Bottom of the lowest band, from local energies, in a tetragonal lattice with space group P4̄2₁m

A particle in the infinite continuum has H = −∇² + V, where

V = −2 C₁ + 2 C₂ + 2 C₃
C₁ = cos x sin z − cos y sin z
C₂ = cos x cos y cos z
C₃ = sin x sin y sin z

The coordinates are the phases bᵢ·r of the cell's reciprocal basis, so ∇² = ∂x² + ∂y² + 0.75∂z², with energies in units of ħ²b₁²/2m. Reciprocal vectors G = (h, j, l) have integer entries, and |G|² = h² + j² + 0.75l². Bound the least energy E₀, which is measured from V's mean.

Bounds are rounded outwards (lower ones down, upper ones up). Percentages come from the printed numbers.

Term by term V ≥ −(2×2 + 2×1 + 2×1) = −8, and subdividing the cell proves V ≥ v = −4.48. To improve on E₀ ≥ −4.48, write H = (∇ + ∇S)†·(∇ + ∇S) + ε, with S real and periodic. Here ε = V + ∇²S − |∇S|² is the local energy of exp(−S). The first term is nonnegative and annihilates exp(−S), so min ε ≤ E₀ ≤ max ε (Barta).

Build S from C₁, C₂ and C₃. Each symmetrized wave C below has −∇²C = tC, so its coefficient in ∇Cᵢ·∇Cⱼ is that in CᵢCⱼ times (tᵢ + tⱼ − t)/2.

wave | t | size at most
C₁ | 1.75 | 2
C₂ | 2.75 | 1
C₃ | 2.75 | 1
C₄ = cos x cos y | 2 | 1
C₅ = cos 2z | 3 | 1
C₆ = cos 2x + cos 2y | 4 | 2
C₇ = cos x sin 2z − cos y sin 2z | 4 | 2
C₈ = sin 2x sin y − sin x sin 2y | 5 | 2
C₉ = cos x cos y cos 2z | 5 | 1
C₁₀ = cos 2x cos 2z + cos 2y cos 2z | 7 | 2
C₁₁ = cos 2x cos 2y | 8 | 1
C₁₂ = sin 2x sin y cos 2z − sin x sin 2y cos 2z | 8 | 2
C₁₃ = cos 2x cos y sin 2z − cos x cos 2y sin 2z | 8 | 2
C₁₄ = cos 2x cos 2y cos 2z | 11 | 1
C₁₅ = sin 2x sin 2y sin 2z | 11 | 1

C₁² = 1/2 − C₄ − (1/2) C₅ + (1/4) C₆ + C₉ − (1/4) C₁₀, so |∇C₁|² = 7/8 − (3/4) C₄ − (1/8) C₅ − (1/16) C₆ − (3/4) C₉ + (7/16) C₁₀
C₁C₂ = −(1/4) C₇ + (1/4) C₁₃, so ∇C₁·∇C₂ = −(1/16) C₇ − (7/16) C₁₃
C₁C₃ = (1/4) C₈ − (1/4) C₁₂, so ∇C₁·∇C₃ = −(1/16) C₈ + (7/16) C₁₂
C₂² = 1/8 + (1/8) C₅ + (1/8) C₆ + (1/8) C₁₀ + (1/8) C₁₁ + (1/8) C₁₄, so |∇C₂|² = 11/32 + (5/32) C₅ + (3/32) C₆ − (3/32) C₁₀ − (5/32) C₁₁ − (11/32) C₁₄
C₂C₃ = (1/8) C₁₅, so ∇C₂·∇C₃ = −(11/32) C₁₅
C₃² = 1/8 − (1/8) C₅ − (1/8) C₆ + (1/8) C₁₀ + (1/8) C₁₁ − (1/8) C₁₄, so |∇C₃|² = 11/32 − (5/32) C₅ − (3/32) C₆ − (3/32) C₁₀ − (5/32) C₁₁ + (11/32) C₁₄

For S = s₁C₁ + s₂C₂ + s₃C₃, ε has mean −0.875 s₁² − 0.34375 s₂² − 0.34375 s₃², and its terms include C₁ times −2 − 1.75 s₁, C₂ times 2 − 2.75 s₂ and C₃ times 2 − 2.75 s₃.

The coefficients −8/7, 8/11 and 8/11 would make ∇²S cancel V. Tuned for a term-by-term estimate, S = −0.17 C₁ + 0.72 C₂ + 0.72 C₃ gives
ε = −0.3816875 − 1.7025 C₁ + 0.02 C₂ + 0.02 C₃ + 0.021675 C₄ + 0.0036125 C₅ + 0.00180625 C₆ − 0.0153 C₇ − 0.0153 C₈ + 0.021675 C₉ + 0.08455625 C₁₀ + 0.162 C₁₁ + 0.1071 C₁₂ − 0.1071 C₁₃ + 0.3564 C₁₅.
The waves add up to at most 4.673 in size, so E₀ ≥ −5.06, which is no better than v.

Tuned for the true minimum, S = −0.65 C₁ + 0.49 C₂ + 0.42 C₃ gives
ε = −0.512859375 − 0.8625 C₁ + 0.6525 C₂ + 0.845 C₃ + 0.316875 C₄ + 0.042859375 C₅ + 0.020434375 C₆ − 0.0398125 C₇ − 0.034125 C₈ + 0.316875 C₉ − 0.145796875 C₁₀ + 0.065078125 C₁₁ + 0.238875 C₁₂ − 0.2786875 C₁₃ + 0.021896875 C₁₄ + 0.1414875 C₁₅.
At (0, π, 0), ε ≈ −1.92, and subdivision proves −2.04 ≤ ε ≤ 1.9 everywhere.

Since min ε is concave in S, it can be maximized numerically, and then proved by subdivision. The listed waves join S in order of their terms' sizes in the last ε above. The shortfall is measured from the upper end of −1.4484 ≤ E₀ ≤ −1.4483, which Ritz's method and a Schur complement give in 631 fully symmetric functions (the ground state is positive, so it has that symmetry).

waves in S | rounded coefficients of C₁, C₂, C₃ | E₀ ≥ | relative shortfall | time
C₁, C₂ and C₃ | −0.65, 0.49, 0.41 | −2.037 | 41% | 0.1 s
+ C₁₂, C₁₃ | −0.68, 0.57, 0.45 | −1.973 | 36% | 0.2 s
+ C₄, C₉, C₁₀ | −0.84, 0.65, 0.46 | −1.735 | 20% | 1.5 s
+ C₅, C₆, C₇, C₈, C₁₁, C₁₄, C₁₅ | −0.85, 0.62, 0.54 | −1.640 | 13% | 0.6 s
+ 15 more from the previous row's ε | −0.94, 0.60, 0.59 | −1.540 | 6.3% | 1.2 s

Add one wave to C₁, C₂ and C₃ and optimize again, for six of the twelve others. C₄ with a rounded coefficient of 0.060 gives E₀ ≥ −1.934 (removing 17% of the shortfall), C₉ with 0.054 gives −1.957 (14%), C₁₀ with −0.016 gives −1.981 (9.5%) and C₁₃ with −0.018 gives −1.974 (11%). C₁₂ and C₁₅ each remove little or nothing.

Second-order perturbation theory gives −2²×(1/2)/1.75 − 2²×(1/8)/2.75 − 2²×(1/8)/2.75 ≈ −1.506, which is provably too low, by about 4.0% of |E₀|.